Ising model on the stuffed honeycomb lattice, with J₁, J₁′, J₂, J₄ and h

The infinite stuffed honeycomb lattice consists of the integer points (x, y), of type A where x − y is divisible by 3 and B elsewhere, with metric R² = x² + xy + y². Each site has a spin σ = ±1, and H = Σ J σᵢσⱼ − Σ h σᵢ, counting each pair once, with couplings labelled by symmetry class.

class | R² | example | pairs per site
1 | 1 | (0,0) to (1,0), A–B | 2
1′ | 1 | (1,0) to (0,1), B–B | 1
2 | 3 | (2,0) to (0,1), B–B | 2
4 | 7 | (0,0) to (2,1), A–B | 4

Bound the ground-state energy per site, E₀, for (J₁, J₁′, J₂, J₄, h) = (6, 6, 3, 1, 26), (3, 3, 3, 2, 4) and (8, 3, 2, −1, 32).

With spatial averages M = ⟨σ⟩ and C = ⟨σᵢσⱼ⟩, the energy per site is E = 2J₁C₁ + J₁′C₁′ + 2J₂C₂ + 4J₄C₄ − (1/3)hM_A − (2/3)hM_B. An inequality that holds in every state of a small cluster can be averaged over all the cluster's symmetry images. That makes it a linear constraint on these moments in any configuration, periodic or not. Below, a, b, c, … are the values on a cluster's sites, in order, and brackets give the classes of their pairs. Each step adds a constraint that the last optimum violates, and minimizes E again. The steps were picked from a wider search, with the final certificate known.

For (6, 6, 3, 1, 26), E = −(26/3)M_A − (52/3)M_B + 12C₁ + 6C₁′ + 6C₂ + 4C₄. Term by term, E ≥ −54 at the moments (M_A, M_B, C₁, C₁′, C₂, C₄) = (1, 1, −1, −1, −1, −1).
On the pair a (0,0), b (1,0) [types AB; in class 1], L₁ = ⟨(1−a)(1−b)⟩ = 1 − M_A − M_B + C₁ ≥ 0. It was −2 at the last optimum; now linear programming gives E ≥ −110/3 at (−1, 1, −1, −1, −1, −1).
On (2,0), (0,1) [types BB; in class 2], L₂ = ⟨(1−a)(1−b)⟩ = 1 − 2M_B + C₂ ≥ 0. It was −2; now E ≥ −28 at (0, 0, −1, −1, −1, −1).
On the triangle a (1,0), b (2,0), c (0,1) [types BBB; ab, ac in class 1′; bc in 2], ⟨(a+b+c)²⟩ = 3 + 4C₁′ + 2C₂ ≥ 1, as the sum is odd, so L₃ = 1 + 2C₁′ + C₂ ≥ 0. It was −2; now E ≥ −74/3 at (−1, 1, −1, −1, 1, −1).
On (0,0), (1,0), (0,1) [types ABB; ab, ac in 1; bc in 1′], (a+b+c)² ≥ 1 gives L₄ = 1 + 2C₁ + C₁′ ≥ 0. It was −2; now E ≥ −64/3 at (0, 1, 0, −1, 1, −1).
On (0,0), (2,1) [types AB; in class 4], L₅ = ⟨(1−a)(1−b)⟩ = 1 − M_A − M_B + C₄ ≥ 0. It was −1; now E ≥ −55/3 at (1/2, 0, −1/2, 0, −1, −1/2).
On (2,0), (0,1), (1,2) [types BBB; all pairs in class 2], (a+b+c)² ≥ 1 gives L₆ = 1 + 3C₂ ≥ 0. It was −2; now E ≥ −18 at (1/3, 1/3, −1/3, −1/3, −1/3, −1/3).
On the rhombus a (0,0), b (1,0), c (−1,1), d (0,1) [types ABBB; ab, ac, ad in 1; bd, cd in 1′; bc in 2], ⟨(a+b+c+d−1)²⟩ = 5 − 2M_A − 6M_B + 6C₁ + 4C₁′ + 2C₂ ≥ 1, so L₇ = 2 − M_A − 3M_B + 3C₁ + 2C₁′ + C₂ ≥ 0. It was −4/3; now E ≥ −134/9 at (−1/3, 1/3, −1, 1, −1/3, −1).
On the centred triangle a (1,−1), b (−1,0), c (0,0), d (0,1) [types BBAB; ac, bc, cd in 1; ab, ad, bd in 2], ⟨(a+b+c+d−1)²⟩ = 5 − 2M_A − 6M_B + 6C₁ + 6C₂ ≥ 1, so L₈ = 2 − M_A − 3M_B + 3C₁ + 3C₂ ≥ 0. It was −8/3; now E ≥ −118/9 at (1, 1/3, 1/3, −1/3, −1/3, 1/3).
On the centred triangle a (1,−1), b (1,0), c (2,0), d (0,1) [types BBBB; ab, bc, bd in 1′; ac, ad, cd in 2], ⟨(a+b+c+d−1)²⟩ = 5 − 8M_B + 6C₁′ + 6C₂ ≥ 1, so L₉ = 2 − 4M_B + 3C₁′ + 3C₂ ≥ 0. It was −4/3; now E ≥ −13 at (1/2, 1/2, 0, 0, 0, 0).
The certificate is E + 13 = L₁ + (1/2)L₂ + 4L₅ + (23/8)L₇ + (19/24)L₈ + (1/12)L₉, in which no term is negative. From above, a search of periodic cells suggests σ = −1 only at (0,0), (2,0), (0,2), with periods (2,2), (−2,4) (12-site 2×2 cell). Per cell 12 of 24, 6 of 12, 12 of 24 and 24 of 48 pairs are antiparallel, which matches the optimum, so E₀ = −13.
Relative to the ordering energy (a uniformly random configuration’s energy minus this one’s), 13, the gap went 315%, 182%, 115%, 90%, 64%, 41%, 38%, 15%, 0.85%, 0, and dropping one constraint reopens it to 7.7% (L₁), 2.6% (L₂), 31% (L₅), 25% (L₇), 15% (L₈) or 0.85% (L₉). For general couplings the multipliers are (h − 2J₁ − 12J₄)/2 on L₁, (h − 2J₁′ − 4J₂)/4 on L₂, 4J₄ on L₅, (12J₁ + 2J₁′ − 12J₂ + 24J₄ − h)/16 on L₇, (12J₁ − 6J₁′ + 36J₂ + 24J₄ − 5h)/48 on L₈ and (6J₁′ + 12J₂ + h − 12J₁ − 24J₄)/24 on L₉. Varying h alone, the proof holds for 24 ≤ h ≤ 168/5. Below 24 the structure is beaten by σ = −1 on type A and σ = +1 on type B, with moments (−1, 1, −1, 1, 1, −1).

For (3, 3, 3, 2, 4), E = −(4/3)M_A − (8/3)M_B + 6C₁ + 3C₁′ + 6C₂ + 8C₄. With L₁ to L₉, E ≥ −13 at (0, 0, −1/3, −1/3, −1/3, −1).
On (1,−1), (3,0), (0,1) [types BAB; ac in 2; ab, bc in 4], (a+b+c)² ≥ 1 gives L₁₀ = 1 + C₂ + 2C₄ ≥ 0. It was −4/3; now E ≥ −73/9 at (1, −1/3, −1/3, −1/3, −1/3, −1/3).
On a (1,−1), b (0,0), c (1,0), d (2,0), e (0,1), f (1,1) [types BABBBA], add these lines, whose means follow the arrows:
  −(b + f) → −2M_A
  −(c + e) → −2M_B
  ab + bc + be + cf + df + ef → 6C₁
  ac + cd + ce → 3C₁′
  ad + ae + de → 3C₂
Over 2⁶ states the least sum is −4, so L₁₁ = 4 − 2M_A − 2M_B + 6C₁ + 3C₁′ + 3C₂ ≥ 0. It was −4/3; now E ≥ −23/3 at (1/2, 0, −1/2, 0, 0, −1/2).
The certificate is E + 23/3 = L₄ + (1/2)L₇ + (1/6)L₈ + 4L₁₀ + (1/3)L₁₁. Take σ = −1 only where x + y ≡ 0 mod 2 (6-site cell). Per cell 8 of 12, 4 of 6, 8 of 12 and 16 of 24 pairs are antiparallel, and the moments are (0, 0, −1/3, −1/3, −1/3, −1/3), so E₀ = −23/3.
Relative to the ordering energy, 23/3, the gap went 70%, 5.8%, 0, and dropping one constraint reopens it to 17% (L₄), 4.3% (L₇), 5.8% (L₈), 70% (L₁₀) or 5.8% (L₁₁). The simpler choice of σ = −1 on type A and σ = +1 on type B has moments (−1, 1, −1, 1, 1, −1), so the certificate's nonzero term is L₁₁ = 4, and it lies (1/3)·4 = 4/3 above the lower bound.

For (8, 3, 2, −1, 32), E = −(32/3)M_A − (64/3)M_B + 16C₁ + 3C₁′ + 4C₂ − 4C₄. With L₁ to L₁₁, E ≥ −71/3 at (−1, 1, −1, 1, 1, 1).
On a (0,0), b (1,0), c (2,0), d (0,1), e (1,1), f (2,1), g (1,2) [types ABBBABB], add:
  −3e → −3M_A
  −2(b + d + f + g) − 3c → −11M_B
  ab + ad + be + ce + de + ef + eg → 7C₁
  bc + bd + cf + fg → 4C₁′
  cd + cg → 2C₂
  −(af + ag) → −2C₄
Over 2⁷ states the least sum is −7, so L₁₂ = 7 − 3M_A − 11M_B + 7C₁ + 4C₁′ + 2C₂ − 2C₄ ≥ 0. It was −4; now E ≥ −173/9 at (0, 2/3, −1/3, 1, 1/3, 1).
On a (2,−2), b (0,−1), c (2,−1), d (3,−1), e (0,0), f (1,0), g (−1,1), k (1,1), l (2,1), m (0,2) [types BBABABBABB], add:
  −(c + e + k) → −3M_A
  −f − 2(a + b + d + g + l + m) → −13M_B
  ac + be + cd + cf + ef + eg + fk + kl + km → 9C₁
  ab + ad + bg + dl + gm + lm → 6C₂
  −(ak + bk + cg + cm + de + el) → −6C₄
Over 2¹⁰ states the least sum is −11, so L₁₃ = 11 − 3M_A − 13M_B + 9C₁ + 6C₂ − 6C₄ ≥ 0. It was −14/3; now E ≥ −158/9 at (1/3, 1, 1/3, 2/3, 1, 1).
On (1,0), (0,1) [types BB; in class 1′], L₁₄ = ⟨(1−a)(1−b)⟩ = 1 − 2M_B + C₁′ ≥ 0. It was −1/3; now E ≥ −157/9 at (−1/3, 1, −1/3, 1, 1, 1/3).
On a (2,−1), b (0,0), c (1,0), d (2,0), e (0,1), f (1,1), g (2,1), k (0,2), l (1,2) [types AABBBABBB], add:
  −(a + b) − 8f → −10M_A
  −6(c + g + k + l) − 7(d + e) → −38M_B
  2(ac + ad + bc + be + cf + df + ef + fg + fk + fl) → 20C₁
  2(cd + ce + dg + ek + gl + kl) → 12C₁′
  2(de + gk) + dl + el → 6C₂
  −(al + bl) − 2(ak + bg) → −6C₄
Over 2⁹ states the least sum is −24, so L₁₅ = 12 − 5M_A − 19M_B + 10C₁ + 6C₁′ + 3C₂ − 3C₄ ≥ 0. It was −2/3; now E ≥ −225/13 at (−7/13, 11/13, −9/13, 1, 9/13, −1/13).
On a (1,−1), b (2,−1), c (0,0), d (1,0), e (2,0), f (0,1), g (1,1), k (2,1), l (0,2), m (1,2) [types BAABBBABBB], add:
  −(b + c) − 12g → −14M_A
  −4(a + d + k + l + m) − 5(e + f) → −30M_B
  4(gk + gl + gm) + 3(be + cf + eg + fg) + 2(ab + ac + bd + cd + dg) → 34C₁
  2(ad + de + df + km + lm) → 10C₁′
  2(ae + af + ef + kl) → 8C₂
  −2(bl + bm + ck + cm) → −8C₄
  2bc − (bg + cg) → 0, in a further class 2′, with R² = 3
  2ag + bf + ce − 2(bk + cl) → 0, in a further class 3, with R² = 4
Over 2¹⁰ states the least sum is −24, so L₁₆ = 12 − 7M_A − 15M_B + 17C₁ + 5C₁′ + 4C₂ − 4C₄ ≥ 0. It was −8/13; now E ≥ −259/15 at (1/5, 3/5, −1/5, 7/15, 1/5, 1/3).
The certificate is E + 259/15 = (34/5)L₁ + (1/15)L₁₂ + (2/5)L₁₃ + (2/5)L₁₅ + (1/15)L₁₆. Take σ = −1 only where 4x − y ≡ 0, 2, 7, 9 mod 15 (15-site cell). Per cell 18 of 30, 4 of 15, 12 of 30 and 20 of 60 pairs are antiparallel, which matches the optimum, so E₀ = −259/15.
Relative to the ordering energy, 259/15, the gap went 37%, 11%, 1.7%, 1.0%, 0.24%, 0, and dropping one constraint reopens it to 29% (L₁), 0.048% (L₁₂), 8.5% (L₁₃), 1.0% (L₁₅) or 0.24% (L₁₆). The simpler choice of σ = −1 only where x − y ≡ 0, 4 mod 9 (9-site cell) has moments (1/3, 2/3, 0, 1/3, 5/9, 4/9), so the certificate's nonzero terms are L₁₂ = 2/9, L₁₃ = 2 and L₁₆ = 16/9, and it lies (1/15)·(2/9) + (2/5)·2 + (1/15)·(16/9) = 14/15 above the lower bound.

The searches whose results were kept took 1 s.